An image state outside a metal in a pressing field

The image charge is 1, and its plane lies β = 3 behind the wall, so v = 0.25/(z + 3). In atomic units H = −½ d²/dz² + V on the continuum z > 0, with a hard wall at 0 and V = −v + 0.002z. Enclose E, the third level.

Bounds are rounded outwards (lower ones down, upper ones up), and coefficients so as to lower each tangent and raise the parabola. Gaps and percentages come from the printed numbers.

Near 0, v ≈ 1/12 − (1/36)z, and far out v ≈ 0.25/z − 0.75/z². Since V ≥ −0.25/z, the Coulomb level with two nodes, n = 3, gives E ≥ −0.25²/(2·3²) = −1/288. V is convex in 1/z, so it lies above its tangent at z = 15, 0.05768 − 0.6237/z. Hence E ≥ 0.05768 − 0.6237²/(2·3²) ≥ 0.03606. V is concave in z², so it lies below the parabola 0.00914 + 0.00005152z² that touches at z = 23. Its frequency is ω = √0.00010304, so E ≤ 0.00914 + 5.5ω ≤ 0.06497.

Some values, each from the unrounded v:
z | z·v | V | tangent | parabola
0.6 | 0.0417 | −0.0682 | −0.982 | 0.00916
2 | 0.100 | −0.0460 | −0.254 | 0.00935
5 | 0.156 | −0.0213 | −0.0671 | 0.0104
10 | 0.192 | 7.69e-4 | −0.00469 | 0.0143
20 | 0.217 | 0.0291 | 0.0265 | 0.0297
30 | 0.227 | 0.0524 | 0.0369 | 0.0555
50 | 0.236 | 0.0953 | 0.0452 | 0.138
100 | 0.243 | 0.198 | 0.0514 | 0.524

Temple's E ≥ ⟨H⟩ − variance/(ρ − ⟨H⟩) needs a floor ρ under all but three levels. The tangent at z = 18, with n = 4, gives 0.07029 − 0.8317²/(2·4²) ≥ 0.04867, which is below E. Counting nodes in a staircase below V gives ρ = 0.0733.

Lehmann's and Ritz's bounds from z (1 + αz)exp(−αz), with a geometric sequence of α chosen afresh in each row. The moments (uncertified) are Ritz's, and the variance is that of the mixture with the highest Temple bound. Gaps are relative to the last ⟨v⟩.
functions | first α | ratio | ⟨z⟩ | ⟨v⟩ | variance | lower | upper | gap/⟨v⟩ | seconds, given the α
3 | 0.17 | 1.2 | 25.6 | 0.0131 | 2.1e-4 | 0.044 | 0.062 | 1.3 | 0.02
4 | 0.2 | 1.2 | 24.3 | 0.0126 | 6.0e-5 | 0.0541 | 0.0581 | 0.30 | 0.02
5 | 0.2 | 1.3 | 23.0 | 0.0131 | 3.7e-5 | 0.0549 | 0.0572 | 0.17 | 0.03
7 | 0.2 | 1.2 | 21.5 | 0.0136 | 7.5e-6 | 0.05606 | 0.05641 | 0.026 | 0.04
10 | 0.2 | 1.2 | 21.6 | 0.0135 | 2.8e-6 | 0.056324 | 0.056365 | 0.0030 | 0.05
14 | 0.09 | 1.2 | 21.6 | 0.0135 | 3.1e-8 | 0.0563480 | 0.0563493 | 9.6e-5 | 0.07
19 | 0.08 | 1.2 | 21.6 | 0.0135 | 1.8e-9 | 0.056348987 | 0.056349086 | 7.3e-6 | 0.1

So 0.056348987 ≤ E ≤ 0.056349086. Half of the variance comes from z < 19 with three functions, and from z < 35 with 19. Relative to ⟨v⟩, the earlier lower bounds fall short of the best upper one by 443% (Coulomb) and 150% (tangent).

Varying the pressing field:
the pressing field | tangent | parabola | lower | upper
0.0007 | 0.01435 | 0.03004 | 0.024331 | 0.024332
0.0014 | 0.02677 | 0.05016 | 0.042722 | 0.042724
0.002 | 0.03606 | 0.06497 | 0.056348 | 0.056350
0.0028 | 0.04723 | 0.08269 | 0.072730 | 0.072733
0.0056 | 0.0808 | 0.1351 | 0.121338 | 0.121344